Ground state of a quantum graph with four independent loops and four Dirichlet ends

The wires are AB, AD, AG, BC, CD, CJ, DE, EF, EJ, FG, FH, HI, IJ, BO, GO, HO, IO of length 1. On each, the Hamiltonian is −d²/dx². At an end marked O, ψ = 0. At the vertices A to J, ψ is continuous and its outgoing slopes add up to zero. Bound the lowest level λ₁.

Bounds are rounded outwards (lower ones down, upper ones up), and the tabulated energies are rounded up. Gaps come from the printed bounds.

The total length is 17, and every point has two routes to O that share no wire, so rearrangement onto an interval gives λ₁ ≥ π²/289 ≥ 0.0341.

The torsion function w solves −w″ = 1. Its vertex values, named after the vertices, obey Σ(own − neighbour's)/ℓ = Σℓ/2, summed over a vertex's wires, of lengths ℓ:

6A − 2B − 2D − 2G = 3
−2A + 6B − 2C = 3
−2B + 6C − 2D − 2J = 3
−2A − 2C + 6D − 2E = 3
−2D + 6E − 2F − 2J = 3
−2E + 6F − 2G − 2H = 3
−2A − 2F + 6G = 3
−2F + 6H − 2I = 3
−2H + 6I − 2J = 3
−2C − 2E − 2I + 6J = 3

So (A, B, C, D, E, F, G, H, I, J) = (3108, 2478, 3450, 3675, 3591, 2901, 2295, 1941, 2046, 3321)/584.

wire | ℓ | w, with x from the first end | maximum | ∫w | ∫w²
AB | 1 | 777/146 − 169x/292 − x²/2 | 5.322 at A | 4.866 | 23.775
AD | 1 | 777/146 + 859x/584 − x²/2 | 6.293 at D | 5.891 | 34.780
AG | 1 | 777/146 − 521x/584 − x²/2 | 5.322 at A | 4.709 | 22.339
BC | 1 | 1239/292 + 158x/73 − x²/2 | 5.908 at C | 5.159 | 26.844
CD | 1 | 1725/292 + 517x/584 − x²/2 | 6.299 at x = 517/584 | 6.184 | 38.249
CJ | 1 | 1725/292 + 163x/584 − x²/2 | 5.946 at x = 163/584 | 5.880 | 34.585
DE | 1 | 3675/584 + 26x/73 − x²/2 | 6.356 at x = 26/73 | 6.304 | 39.746
EF | 1 | 3591/584 − 199x/292 − x²/2 | 6.149 at E | 5.642 | 31.945
EJ | 1 | 3591/584 + 11x/292 − x²/2 | 6.150 at x = 11/292 | 6.001 | 36.033
FG | 1 | 2901/584 − 157x/292 − x²/2 | 4.967 at F | 4.532 | 20.630
FH | 1 | 2901/584 − 167x/146 − x²/2 | 4.967 at F | 4.229 | 18.110
HI | 1 | 1941/584 + 397x/584 − x²/2 | 3.555 at x = 397/584 | 3.497 | 12.232
IJ | 1 | 1023/292 + 1567x/584 − x²/2 | 5.687 at J | 4.678 | 22.286
BO | 1 | 1239/292 − 1093x/292 − x²/2 | 4.243 at B | 2.205 | 6.363
GO | 1 | 2295/584 − 2003x/584 − x²/2 | 3.930 at G | 2.048 | 5.484
HO | 1 | 1941/584 − 1649x/584 − x²/2 | 3.324 at H | 1.745 | 3.967
IO | 1 | 1023/292 − 877x/292 − x²/2 | 3.503 at I | 1.835 | 4.392

For a positive function, the least value of −w″/w is a lower bound (Barta), so λ₁ ≥ 1/max w ≥ 0.1573. As a trial state, w gives λ₁ ≤ ∫w/∫w² ≈ 75.405/381.76, at most 0.1976.

Grounding one more vertex (ψ = 0 there) gives a lowest level of at most λ₂. The new torsion function peaks at 3.680 for A, 4.258 for B, 3.104 for C, 2.558 for D, 2.680 for E, 4.040 for F, 4.467 for G, 5.162 for H, 4.942 for I and 3.261 for J. With D grounded it has A = 147/86, B = 147/86, C = 165/86, E = 189/86, F = 219/86, G = 165/86, H = 87/43, I = 87/43, J = 219/86 and peaks on EF and on EJ, so Barta gives λ₂ ≥ 0.390.

The energy of w is 75.405/381.76 ≈ 0.1975, and its variance is 17/381.76 − 0.1975² ≈ 0.00552. Temple's bound is 0.1975 − 0.00552/(0.39 − 0.1975), so λ₁ ≥ 0.1688, above Barta's 0.1573. Each further step solves −v″ = w and replaces w by v. The table gives its energy and variance, and Temple's bound both with λ₂ ≥ 0.39 and with λ₂ ≥ 0.947, which an exact count of levels proves.

step | upper | variance | lower, with 0.39 | with 0.947 | smaller gap/upper | time so far
1 | 0.19752 | 0.00552 | 0.1688 | 0.1901 | 3.8% | <1 ms
2 | 0.1955091 | 4.54×10⁻⁵ | 0.195275 | 0.195448 | 0.031% | 3 ms
3 | 0.1954666 | 1.21×10⁻⁶ | 0.1954603 | 0.1954649 | 0.00087% | 7 ms
4 | 0.1954652134 | 4.12×10⁻⁸ | 0.195465001 | 0.195465158 | 2.8×10⁻⁵% | 10 ms